Solvable potentials from below for an inverse-square-plus-linear potential in five dimensions

(a) A particle in five dimensions has H = −∇² + V with V = 4r + 10/r² (ħ²/2m = 1). E₀ < E₁ < … are its levels among radial states. Bound the first levels from below, each by its own solvable potential, and enclose the spacing E₁ − E₀.
(b) A particle in five dimensions has H = −∇² + V with V = 4r + 14/r² (ħ²/2m = 1). E₀ < E₁ < … are its levels with angular momentum ℓ = 1. The rest is as in (a).

Bounds are rounded outwards (lower ones down, upper ones up). Percentages and bounds on E₁ − E₀ come from the rounded numbers as printed.

(a) Here ∇²ψ = ψ″ + 4ψ′/r, with weight r⁴.

By the min–max principle, V ≥ V₀ + C everywhere puts each level at least C above the matching level of V₀. The best V₀ can differ for each n.

Level n = 0. The Kratzer potential V₀ = 10/r² − 16/r has levels eₙ = −64/(n + 4)². Since
  r(V − V₀ − 16) = 4r² − 16r + 16 = 4(r − 2)² ≥ 0
min–max gives E₀ ≥ −4 + 16 = 12.

Level n = 1. The Kratzer potential V₀ = 10/r² − 24/r has levels eₙ = −144/(n + 4)². Since
  r(V − V₀ − 39/2) = 4r² − 39r/2 + 24 = 4(r − 39/16)² + 15/64 ≥ 0
min–max gives E₁ ≥ −144/25 + 39/2 = 687/50.

Level n = 2. With the same comparison to V₀ = 10/r² − 24/r, min–max gives E₂ ≥ −4 + 39/2 = 31/2.

Upper bounds. The eigenvalues of H on any two-dimensional subspace, its Ritz values, lie above E₀ and E₁ in turn. Take φ = r^(11/2) e^(−7r/2) and the orthogonal χ = (r − 16/7)φ. Matrix elements are taken as (g, Hh) = ∫(g′h′ + Vgh). Averaging over the normalized φ², ⟨rⁿ⁺¹⟩/⟨rⁿ⟩ = (n + 16)/7, so ⟨1/r²⟩ = 7/30, ⟨1/r⟩ = 7/15, ⟨r⟩ = 16/7, ⟨r²⟩ = 272/49 and ⟨r³⟩ = 4896/343. Then
  (φ, Hφ) = ⟨4r + 49/4 − 77/(2r) + 161/(4r²)⟩ = 64/7 + 49/4 − 539/30 + 1127/120 = 3589/280
  (φ, Hχ) = ⟨4r² + 87r/28 − 70 + 535/(4r) − 92/r²⟩ = 1088/49 + 348/49 − 70 + 749/12 − 322/15 = 251/980
  (χ, Hχ) = ⟨4r³ − 169r²/28 − 7899r/98 + 1233/4 − 2872/(7r) + 1472/(7r²)⟩ = 19584/343 − 11492/343 − 63192/343 + 1233/4 − 2872/15 + 736/15 = 35731/6860
  ‖χ‖² = ⟨r² − 32r/7 + 256/49⟩ = 272/49 − 512/49 + 256/49 = 16/49
The Ritz values solve (E − 3589/280)(E − 35731/2240) = 63001/313600, so E₀ ≤ 64443/4480 − √((7019/4480)² + 63001/313600) < 12.76 and E₁ ≤ 64443/4480 + √((7019/4480)² + 63001/313600) < 16.02.

So 12.00 ≤ E₀ ≤ 12.76 and 13.74 ≤ E₁ ≤ 16.02, which gives 0.98 ≤ E₁ − E₀ ≤ 4.02. Numerically (not certified) the levels are 12.728, 15.956 and 18.911, so the lower bounds 12.00, 13.74 and 15.50 miss by 23%, 69% and 106% of the first spacing.

(b) Writing ψ = rYf(r), with Y a spherical harmonic, makes f a radial function in 7 dimensions, with ∇²f = f″ + 6f′/r and weight r⁶.

Level n = 0. The Kratzer potential V₀ = 14/r² − 20/r has levels eₙ = −100/(n + 5)². Since
  r(V − V₀ − 143/8) = 4r² − 143r/8 + 20 = 4(r − 143/64)² + 31/1024 ≥ 0
min–max gives E₀ ≥ −4 + 143/8 = 111/8.

Level n = 1. The Kratzer potential V₀ = 14/r² − 30/r has levels eₙ = −225/(n + 5)². Since
  r(V − V₀ − 175/8) = 4r² − 175r/8 + 30 = 4(r − 175/64)² + 95/1024 ≥ 0
min–max gives E₁ ≥ −25/4 + 175/8 = 125/8.

Level n = 2. The Kratzer potential V₀ = 14/r² − 30/r has levels eₙ = −225/(n + 5)². Since
  r(V − V₀ − 131/6) = 4r² − 131r/6 + 30 = 4(r − 131/48)² + 119/576 ≥ 0
min–max gives E₂ ≥ −225/49 + 131/6 = 5069/294.

Upper bounds. Take φ = r⁷ e^(−4r) and the orthogonal χ = (r − 21/8)φ. Averaging over the normalized φ², ⟨rⁿ⁺¹⟩/⟨rⁿ⟩ = (n + 21)/8, so ⟨1/r²⟩ = 16/95, ⟨1/r⟩ = 2/5, ⟨r⟩ = 21/8, ⟨r²⟩ = 231/32 and ⟨r³⟩ = 5313/256. Then
  (φ, Hφ) = ⟨4r + 16 − 56/r + 63/r²⟩ = 21/2 + 16 − 112/5 + 1008/95 = 559/38
  (φ, Hχ) = ⟨4r² + 11r/2 − 102 + 217/r − 1323/(8r²)⟩ = 231/8 + 231/16 − 102 + 434/5 − 2646/95 = 79/304
  (χ, Hχ) = ⟨4r³ − 5r² − 1927r/16 + 2013/4 − 6027/(8r) + 27783/(64r²)⟩ = 5313/64 − 1155/32 − 40467/128 + 2013/4 − 6027/20 + 27783/380 = 14073/2432
  ‖χ‖² = ⟨r² − 21r/4 + 441/64⟩ = 231/32 − 441/32 + 441/64 = 21/64
The Ritz values solve (E − 559/38)(E − 4691/266) = 6241/30324, so E₀ ≤ 2151/133 − √((389/266)² + 6241/30324) < 14.65 and E₁ ≤ 2151/133 + √((389/266)² + 6241/30324) < 17.71.

So 13.87 ≤ E₀ ≤ 14.65 and 15.62 ≤ E₁ ≤ 17.71, which gives 0.97 ≤ E₁ − E₀ ≤ 3.84. Numerically (not certified) the levels are 14.601, 17.637 and 20.454, so the lower bounds 13.87, 15.62 and 17.24 miss by 24%, 66% and 106% of the first spacing.